Two-dimensional Ca¹⁸⁺: a moment bootstrap for the energy, and which identities to add

Electrons 1 and 2 move in the xy plane around a fixed nucleus of charge 20. Their distances from it are a and b, and from each other u, and ∇ acts on the coordinates of both. E is the ground-state energy. In units of 1/20 bohr and 400 hartree
  H = −∇²/2 + V, with V = −1/a − 1/b + 1/(20u).
A large variational calculation gives E ≈ −3.88377 (computed), and the continuum starts at −2. The task is to prove a lower bound without a basis set.

The configurations are |a − b| ≤ u ≤ a + b. The cosines of the triangle's angles at 1, 2 and the nucleus are c₁ = (a² + u² − b²)/(2au), c₂ = (b² + u² − a²)/(2bu) and c = (a² + b² − u²)/(2ab). The lowest state is unique and has no nodes, so it is a function of a, b and u that is symmetric in a and b. With Δ = ∇²,
  |∇a|² = 1, |∇b|² = 1, |∇u|² = 2, ∇a·∇b = 0, ∇a·∇u = c₁, ∇b·∇u = c₂, Δa = 1/a, Δb = 1/b, Δu = 2/u.

Let ψ be the lowest state, ⟨X⟩ the mean of X with weight |ψ|², and g = ∇ ln ψ. For any function f, ⟨f(H − E)⟩ = 0, which after integrating by parts reads
  ⟨f|g|²/2 + f(V − E) − Δf/4⟩ = 0.
For any vector field Y, integrating by parts gives
  ⟨Y·g + div Y/2⟩ = 0,
where div(h∇v) = ∇h·∇v + hΔv. Here Y and ∇f must stay bounded near the charges, have no jumps, and grow at most like a power, so that no boundary term is left. The bootstrap keeps a few of these identities, forgets that they come from a wave function, and allows any probability distribution of the configuration and of g that satisfies them. The bound is the lowest energy of any allowed distribution. An identity that this distribution already satisfies can't improve it alone. One that it violates may not either, if other distributions tie with it. To prove a bound, add the identities with multipliers, so that f and Y become sums, and κ multiplies the virial theorem, ⟨|g|²/2 − V′/2⟩ = 0, where V′ is the derivative of V with respect to a dilation, which multiplies each term by its degree in length. Completing the square in g gives
  ⟨f(V − E) − κV′/2 − Δf/4 + div Y/2 − |Y|²/(2(f + κ))⟩ ≤ 0, provided that f ≥ 0 and f + κ ≥ 0.
So if the function in these brackets is nowhere negative with E₀ in place of E, then (E − E₀)⟨f⟩ ≥ 0, and E ≥ E₀. “Proved” means that this was verified rigorously for all configurations by Bernstein subdivision. Proved bounds are rounded down, and the gaps and their percentages come from the bounds and E as printed. Limits are for ε → 0⁺, and a vanishing probability can still add to a mean that is large there. The distributions are rounded, so they meet even the kept identities only to within about 3% of their terms.

Each round scans a list of 25 simple identities for single additions, taking each f with its matching Y. It also looks for groups, by adding all the identities up to some degree and, if they gain, dropping the least useful in turn. It sets aside additions that gain too little, are numerically doubtful, or would bring more than 8 new identities or 20 in all. Of the rest it keeps the one with the largest estimate of ln(old gap/new gap)/(n + 1), even if another has a better bound. Here n is the number of identities added, and the gap is to the computed E. Any other additions shown are picked afterwards, and only if their bounds are worse and don't nearly tie. The tests on the distributions also come afterwards, and play no part in the choice.

Start with (1) and (2):
  (1) f = 1: ⟨|g|²⟩/2 − ⟨1/a⟩ − ⟨1/b⟩ + ⟨1/u⟩/20 − E = 0.
  (2) Y = ∇a + ∇b: ⟨∇a·g⟩ + ⟨∇b·g⟩ + ⟨1/a⟩/2 + ⟨1/b⟩/2 = 0.
With f = 1 and Y = 2∇a + 2∇b, E ≥ −4 is proved, which leaves a gap of 0.12 to the computed E.
The allowed distribution with the lowest energy is about this one (computed), which no wave function has:
  probability 1 at a = 1/ε + 0.5, b = 0.5, u = 1/ε (electron 1 far away, in line on the same side of the nucleus), with g = −2∇a − 2∇b
  probability 6ε at a = 0.5 + ε, b = ε, u = 0.5 (electron 2 at the nucleus, in line on the same side of the nucleus), with g = −2∇a − 2∇b

Round 1. Some of the candidate identities, tested on this distribution with E = −4:
  (3) f = a + b: ⟨(a + b)|g|²⟩/2 − ⟨1/a⟩/4 − ⟨1/b⟩/4 − 2 − ⟨a/b⟩ + ⟨a/u⟩/20 − ⟨b/a⟩ + ⟨b/u⟩/20 − E⟨a + b⟩ = 0.
    Here the left side tends to +∞.
  (4) Y = a∇b + b∇a: ⟨b∇a·g⟩ + ⟨a∇b·g⟩ + ⟨a/b⟩/2 + ⟨b/a⟩/2 = 0.
    Here the left side tends to −∞.
  (5) Y = ∇u: ⟨∇u·g⟩ + ⟨1/u⟩ = 0.
    Here the left side is 0 + 0 ≈ 0.00.
  (6) The virial theorem, from ⟨[H, G]⟩ = 0 for the generator G of dilations: ⟨|g|²⟩/2 − ⟨1/a⟩/2 − ⟨1/b⟩/2 + ⟨1/u⟩/40 = 0.
    Here the left side is 4.00 + 0 − 4.00 + 0 ≈ 0.00.
Adding identities to those kept so far would give (computed):
  (3) and (4): E ≥ −3.950
  (5): no gain (meaning under about 1% of what is left to gain)
  (6): no gain
Keep (3) and (4). With f = 1 + 0.015a + 0.015b and Y = (2.008 + 0.03b)∇a + (2.008 + 0.03a)∇b, E ≥ −3.952 is proved, which leaves a gap of 0.068.
The allowed distribution with the lowest energy is about this one (computed), which no wave function has:
  probability 0.591 at a = 0.806, b = 0.193, u = 0.999 (in line on opposite sides of the nucleus), with g = −1.98∇a − 2∇b
  probability 0.32 at a = 0.785, b = 0.235, u = 1.02 (in line on opposite sides of the nucleus), with g = −1.98∇a − 2∇b
  probability 0.089 at a = 0.7, b = 0.3, u = 1 (in line on opposite sides of the nucleus), with g = −1.99∇a − 2∇b
  probability 2ε² at a = ε + ε², b = ε², u = ε (both at the nucleus, in line on the same side of the nucleus), with g = −2.01∇a − 2.01∇b

Round 2. Some of the candidate identities, tested on this distribution with E = −3.952:
  (7) f = u: ⟨u|g|²⟩/2 − ⟨1/u⟩/2 + 1/20 − ⟨u/a⟩ − ⟨u/b⟩ − E⟨u⟩ = 0.
    Here the left side is 3.98 − 0.50 + 0.05 − 1.28 − 4.74 + 3.97 ≈ 1.48.
  (8) Y = a∇u + b∇u: ⟨(a + b)∇u·g⟩ + ⟨c₁ + c₂⟩/2 + ⟨a/u⟩ + ⟨b/u⟩ = 0.
    Here the left side is −4.00 + 1.00 + 0.79 + 0.21 ≈ −2.00.
  (9) Y = u∇a + u∇b: ⟨u∇a·g⟩ + ⟨u∇b·g⟩ + ⟨c₁ + c₂⟩/2 + ⟨u/a⟩/2 + ⟨u/b⟩/2 = 0.
    Here the left side is −1.99 − 2.01 + 1.00 + 0.64 + 2.37 ≈ 0.01.
  (5) as above.
    Here the left side is −3.98 + 0.99 ≈ −2.99.
  (6) as above.
    Here the left side is 3.96 − 0.63 − 3.36 + 0.02 ≈ −0.01.
  (10) Y = u∇u: ⟨u∇u·g⟩ + 2 = 0.
    Here the left side is −4.00 + 2.00 ≈ −2.00.
Adding identities to those kept so far would give (computed):
  (8): E ≥ −3.949
  (5): E ≥ −3.934
  (6): no gain
  (10): E ≥ −3.943
  (7) and (9): E ≥ −3.924
Keep (7) and (9). Leaving one of them out would give, for example (computed):
  (7) alone: E ≥ −3.940
  (9) alone: no gain
With f = 1 + 0.013a + 0.013b + 0.026u and Y = (2.007 + 0.05b + 0.03u)∇a + (2.007 + 0.05a + 0.03u)∇b, E ≥ −3.926 is proved, which leaves a gap of 0.042.
The allowed distribution with the lowest energy is about this one (computed), which no wave function has:
  probability 0.62 at a = 0.828, b = 0.164, u = 0.664 (in line on the same side of the nucleus), with g = −1.98∇a − 2.01∇b
  probability 0.38 at a = 0.33, b = 0.33, u = 0.66 (in line on opposite sides of the nucleus), with g = −1.99∇a − 1.99∇b
  probability 1.1ε² at a = ε + ε², b = ε², u = ε (both at the nucleus, in line on the same side of the nucleus), with g = −2.01∇a − 2.01∇b
  probability 0.07ε at a = 1/ε + 0.5, b = 1/ε, u = 0.5 (both far away, in line on the same side of the nucleus), with g = −1.92∇a − 1.92∇b

Round 3. Some of the candidate identities, tested on this distribution with E = −3.926:
  (8) as above.
    Here the left side is −0.98 + 0.38 + 1.10 + 0.48 ≈ 0.98.
  (6) as above.
    Here the left side is 3.97 − 0.95 − 3.02 + 0.04 ≈ 0.04.
  (5) as above.
    Here the left side is −1.49 + 1.51 ≈ 0.02.
  (11) Y = a∇a + b∇b: ⟨a∇a·g⟩ + ⟨b∇b·g⟩ + 2 = 0.
    Here the left side is −1.40 − 0.59 + 2.00 ≈ 0.01.
  (10) as above.
    Here the left side is −0.99 + 2.00 ≈ 1.01.
Adding identities to those kept so far would give (computed):
  (8): E ≥ −3.920
  (6): no gain
  (5): no gain
  (11): no gain
  (10): E ≥ −3.909
Keep (10). With f = 1 + 0.0178a + 0.0178b + 0.067u and Y = (2.0098 + 0.07b + 0.1u)∇a + (2.0098 + 0.07a + 0.1u)∇b + 0.027u∇u, E ≥ −3.91 is proved, which leaves a gap of 0.026.

Round 4. Some of the candidate identities:
  (12) f = a² + b²: ⟨(a² + b²)|g|²⟩/2 − 2 − ⟨a²/b⟩ + ⟨a²/u⟩/20 − ⟨a⟩ − ⟨b²/a⟩ + ⟨b²/u⟩/20 − ⟨b⟩ − E⟨a² + b²⟩ = 0.
  (13) Y = a²∇b + b²∇a: ⟨b²∇a·g⟩ + ⟨a²∇b·g⟩ + ⟨a²/b⟩/2 + ⟨b²/a⟩/2 = 0.
Adding identities to those kept so far would give (computed):
  (5): no gain
  (6): E ≥ −3.9083
  (6), (8), (11), (12) and (13): E ≥ −3.9012
Keep (6), (8), (11), (12) and (13). Leaving one of them out would give, for example (computed):
  (8), (11), (12) and (13) alone: E ≥ −3.9063
  (6), (11), (12) and (13) alone: E ≥ −3.9016
With f = 1 + 1.6876a + 1.6876b + 0.141u + 0.009a² + 0.009b², Y = (3.749 + 3.3a + 3.451b + 0.2u + 0.02b²)∇a + (3.749 + 3.451a + 3.3b + 0.2u + 0.02a²)∇b + (−0.02a − 0.02b + 0.06u)∇u and κ = 0.9, E ≥ −3.9016 is proved, which leaves a gap of 0.018.
The allowed distribution with the lowest energy is about this one (computed), which no wave function has:
  probability 0.5 at a = 0.505, b = 0.505, u = 1.01 (in line on opposite sides of the nucleus), with g = −1.96∇a − 1.96∇b − 0.011∇u
  probability 0.38 at a = 0.43, b = 0.087, u = 0.343 (in line on the same side of the nucleus), with g = −1.96∇a − 1.98∇b − 0.0036∇u
  probability 0.12 at a = 1.69, b = 0.95, u = 0.74 (in line on the same side of the nucleus), with g = −1.97∇a − 1.99∇b + 0.0013∇u
  probability 0.45ε at a = 1.7 + ε, b = ε, u = 1.7 (electron 2 at the nucleus, in line on the same side of the nucleus), with g = −1.93∇a − 1.99∇b − 0.014∇u
  probability 0.2ε² at a = ε + ε², b = ε, u = ε² (both at the nucleus, in line on the same side of the nucleus), with g = −1.97∇a − 1.97∇b

Round 5. Some of the candidate identities, tested on this distribution with E = −3.9016:
  (5) as above.
    Here the left side is −1.96 + 1.97 ≈ 0.01.
  (14) f = u²: ⟨u²|g|²⟩/2 − 2 − ⟨u²/a⟩ − ⟨u²/b⟩ + ⟨u⟩/20 − E⟨u²⟩ = 0.
    Here the left side is 2.41 − 2.00 − 1.15 − 2.89 + 0.04 + 2.42 ≈ −1.17.
  (15) Y = u²∇u: ⟨u²∇u·g⟩ + 3⟨u⟩ = 0.
    Here the left side is −2.01 + 2.17 ≈ 0.16.
  (16) f = au + bu: ⟨(au + bu)|g|²⟩/2 − ⟨c₁ + c₂⟩/2 − ⟨a/u⟩/2 − ⟨u/a⟩/4 − ⟨b/u⟩/2 − ⟨u/b⟩/4 + ⟨a⟩/20 − ⟨au/b⟩ − ⟨bu/a⟩ + ⟨b⟩/20 − 2⟨u⟩ − E⟨au + bu⟩ = 0.
    Here the left side is 3.16 − 0.50 − 0.50 − 0.34 − 0.25 − 0.84 + 0.03 − 2.61 − 0.58 + 0.02 − 1.45 + 3.17 ≈ −0.69.
  (17) Y = au∇a + bu∇b: ⟨au∇a·g⟩ + ⟨bu∇b·g⟩ + 2⟨u⟩ + ⟨ac₁⟩/2 + ⟨bc₂⟩/2 = 0.
    Here the left side is −0.91 − 0.69 + 1.45 + 0.31 + 0.05 ≈ 0.21.
  (18) f = ab: ⟨ab|g|²⟩/2 − ⟨a/b⟩/4 − ⟨b/a⟩/4 − ⟨a⟩ + ⟨ab/u⟩/20 − ⟨b⟩ − E⟨ab⟩ = 0.
    Here the left side is 1.31 − 0.84 − 0.16 − 0.62 + 0.02 − 0.40 + 1.30 ≈ 0.61.
  (19) Y = au∇u + bu∇u: ⟨(au + bu)∇u·g⟩ + 2⟨a⟩ + 2⟨b⟩ + ⟨u(c₁ + c₂)⟩/2 = 0.
    Here the left side is −2.00 + 1.24 + 0.80 + 0.51 ≈ 0.55.
Adding identities to those kept so far would give (computed):
  (5): no gain
  (19): E ≥ −3.9002
  (5), (14), (15), (16), (17), (18) and (19): E ≥ −3.8890
Keep (5), (14), (15), (16), (17), (18) and (19). Leaving one of them out would give, for example (computed):
  (5), (14), (15), (16), (17) and (18) alone: E ≥ −3.8950
With f = 1 + 152.85a + 152.85b − 3.94u + 3.89a² + 0.08ab + 5.6au + 3.89b² + 5.6bu − 1.75u², Y = (158.426 + 304a + 306.6b − 5.93u + 15au + 15.49b²)∇a + (158.426 + 306.6a + 304b − 5.93u + 15.49a² + 15bu)∇b + (−4 − 4.4a − 4.4b + 4.5u + 5au + 5bu − 5.2u²)∇u and κ = 80, E ≥ −3.8892 is proved, which leaves a gap of 0.0054.
One more round was tried, but did not end in a better proved bound.

With 19 identities, the gap is 4.7% of the first one, and 0.29% of the binding energy.